Order of two Bloch levels at Γ in a base-centred orthorhombic lattice with space group Cccm

A particle in the infinite continuum has H = −∇² + V, with

V = −0.8 C₁ − C₂
C₁ = sin x sin y cos z
C₂ = cos x cos y cos 2z

The coordinates are the phases bᵢ·r of the conventional cell's reciprocal basis, so ∇² = ∂x² + 1.5∂y² + 0.5∂z², with energies in units of ħ²b₁²/2m. Reciprocal vectors G = (h, j, l) have integer entries with h + j even, and |G|² = h² + 1.5j² + 0.5l².

At Bloch vector k = (0, 0, 0), sector A is even under (x, y, z) → (x, y, −z), and odd under (−x, y, z + π) and (x, −y, z + π). Sector B is even under (−x, y, −z + π), and odd under (−x, y, z + π) and (x, −y, z + π). Bound their lowest levels, E_A and E_B, and Δ = E_B − E_A.

Bounds are rounded outwards (lower ones down, upper ones up). Percentages, and bounds on Δ for this V, come from the printed numbers.

Term by term V ≥ −(0.8×1 + 1×1) = −1.8, and subdividing the cell proves V ≥ v = −1.01.

Sector A has symmetrized waves of kinetic energy 0.5, 2.5, 3, …, of which nine are needed.

function | kinetic energy t | mean square
f₁ = cos z | 0.5 | 1/2
f₂ = sin x sin y | 2.5 | 1/4
f₃ = cos x cos y cos z | 3 | 1/8
f₄ = cos 2x cos z | 4.5 | 1/4
f₅ = sin x sin y cos 2z | 4.5 | 1/8
f₆ = cos 2y cos z | 6.5 | 1/4
f₇ = cos x cos y cos 3z | 7 | 1/8
f₈ = cos 2x cos 2y cos z | 10.5 | 1/8
f₉ = sin 2x sin 2y cos 2z | 12 | 1/8

C₁f₁ = (1/2) f₂ + (1/2) f₅
C₂f₁ = (1/2) f₃ + (1/2) f₇
Vf₁ = −0.4 f₂ − 0.5 f₃ − 0.4 f₅ − 0.5 f₇
C₁f₂ = (1/4) f₁ − (1/4) f₄ − (1/4) f₆ + (1/4) f₈
C₂f₂ = (1/4) f₉
Vf₂ = −0.2 f₁ + 0.2 f₄ + 0.2 f₆ − 0.2 f₈ − 0.25 f₉

So f₁ has energy θ = 0.5, and squared couplings (after normalization) w₂ = 0.4²/2 = 0.08, w₃ = 0.5²/4 = 0.0625, w₅ = 0.4²/4 = 0.04 and w₇ = 0.5²/4 = 0.0625. Orthogonal to f₁ and f₂, H ≥ t + v ≥ 3 − 1.01 = 1.99. So E = 0.398 is a lower bound if the Schur complement of H − E on f₁ and f₂ is nonnegative. Each other function lowers that by at most the product of its couplings over t + v − E, which leaves 1/2 × [[a, b], [b, c]], with
a = 0.102 − 0.0625/1.592 − 0.04/3.092 − 0.0625/5.592 ≥ 0.0386
c = 1.051 − 0.02/3.092 − 0.02/5.092 − 0.01/9.092 − 0.015625/10.592 ≥ 1.038
b = −0.2
As a > 0 and ac ≥ b², E_A ≥ 0.398. From above, f₁ + u f₂ has energy (0.5 − 0.4 u + 1.25 u²)/(1 + 0.5 u²), and u = 0.2 gives E_A ≤ 0.461.

Sector B starts at t = 0.5, 3, 4.5, …, of which twelve are needed.

function | t | mean square
g₁ = sin z | 0.5 | 1/2
g₂ = cos x cos y sin z | 3 | 1/8
g₃ = cos 2x sin z | 4.5 | 1/4
g₄ = sin x sin y sin 2z | 4.5 | 1/8
g₅ = sin 3z | 4.5 | 1/2
g₆ = cos 2y sin z | 6.5 | 1/4
g₇ = cos x cos y sin 3z | 7 | 1/8
g₈ = cos 2x sin 3z | 8.5 | 1/4
g₉ = cos 2x cos 2y sin z | 10.5 | 1/8
g₁₀ = cos 2y sin 3z | 10.5 | 1/4
g₁₁ = sin 2x sin 2y sin 2z | 12 | 1/8
g₁₂ = cos 2x cos 2y sin 3z | 14.5 | 1/8

C₁g₁ = (1/2) g₄
C₂g₁ = −(1/2) g₂ + (1/2) g₇
Vg₁ = 0.5 g₂ − 0.4 g₄ − 0.5 g₇
C₁g₂ = (1/8) g₁₁
C₂g₂ = −(1/8) g₁ − (1/8) g₃ + (1/8) g₅ − (1/8) g₆ + (1/8) g₈ − (1/8) g₉ + (1/8) g₁₀ + (1/8) g₁₂
Vg₂ = 0.125 g₁ + 0.125 g₃ − 0.125 g₅ + 0.125 g₆ − 0.125 g₈ + 0.125 g₉ − 0.125 g₁₀ − 0.1 g₁₁ − 0.125 g₁₂

Here θ = 0.5, and w₂ = 0.5²/4 = 0.0625, w₄ = 0.4²/4 = 0.04 and w₇ = 0.5²/4 = 0.0625. Keeping g₁ and g₂, with E = 0.4505 below 4.5 − 1.01:
a = 0.0495 − 0.04/3.0395 − 0.0625/5.5395 ≥ 0.02505
c = 0.637375 − 0.0234375/3.0395 − 0.0078125/5.0395 − 0.0078125/7.0395 − (3/256)/9.0395 − 0.0025/10.5395 − (1/256)/13.0395 ≥ 0.62517
b = 0.125
As a > 0 and ac ≥ b², E_B ≥ 0.4505. From above, g₁ + u g₂ has energy (0.5 + 0.25 u + 0.75 u²)/(1 + 0.25 u²), and u = −0.2 gives E_B ≤ 0.4753.

So far −0.0105 ≤ Δ ≤ 0.0773, which leaves the order open. Now let P project on a sector's n functions of least kinetic energy, listed above or not. Ritz's upper bound ignores the rest. Schur's lower bound keeps the couplings to them, but lowers V to −1.01 among them. Aronszajn's lowers W = V + 1.01 ≥ 0 to WP(PWP)⁻¹PW, and also bounds the second level, which Temple's inequality needs.

sector | n | Ritz (upper) | Schur | Aronszajn | Temple | (upper − best lower)/splitting | time
A | 1 | 0.50 | 0.36 | 0.38 | 0.27 | 314% | 6 ms
A | 3 | 0.437 | 0.412 | 0.413 | 0.386 | 63% | 3 ms
A | 7 | 0.427 | 0.415 | 0.416 | 0.396 | 29% | 5 ms
A | 16 | 0.417398 | 0.417354 | 0.417354 | 0.417112 | 0.12% | 6 ms
A | 37 | 0.41735720 | 0.41735701 | 0.41735701 | 0.41735515 | 0.00050% | 8 ms
B | 1 | 0.500 | 0.435 | 0.439 | 0.395 | 159% | 4 ms
B | 5 | 0.466 | 0.453 | 0.454 | 0.439 | 31% | 4 ms
B | 11 | 0.455635 | 0.455605 | 0.455605 | 0.455471 | 0.078% | 5 ms
B | 25 | 0.4556085 | 0.4556072 | 0.4556072 | 0.4555984 | 0.0034% | 7 ms
B | 56 | 0.45560735 | 0.45560734 | 0.45560734 | 0.45560732 | 2.6×10⁻⁵% | 13 ms

Hence 0.03825014 ≤ Δ ≤ 0.03825034, and A is lower. Among all the levels at this k (uncertified), E_A is band 2 and E_B is band 3.

First-order perturbation theory gives Δ = 0, missing the splitting. Second order gives 0.5 − 0.08/2 − 0.0625/2.5 − 0.04/4 − 0.0625/6.5 ≈ 0.415385 for A, which is provably too low, by about 5.2% of |Δ|. For B it gives 0.5 − 0.0625/2.5 − 0.04/4 − 0.0625/6.5 ≈ 0.455385, which is provably too low, by about 0.58% of |Δ|.

With λV in place of V, the two unrounded second-order sums predict Δ ≈ 0.04 λ².

λ | predicted | certified Δ
−1 | 0.0400 | [0.0382, 0.0383]
0.25 | 0.00250 | [0.00249, 0.00250]
0.5 | 0.0100 | [0.00988, 0.00989]
1 | 0.0400 | [0.0382, 0.0383]
2 | 0.160 | [0.136, 0.137]
4 | 0.640 | [0.390, 0.391]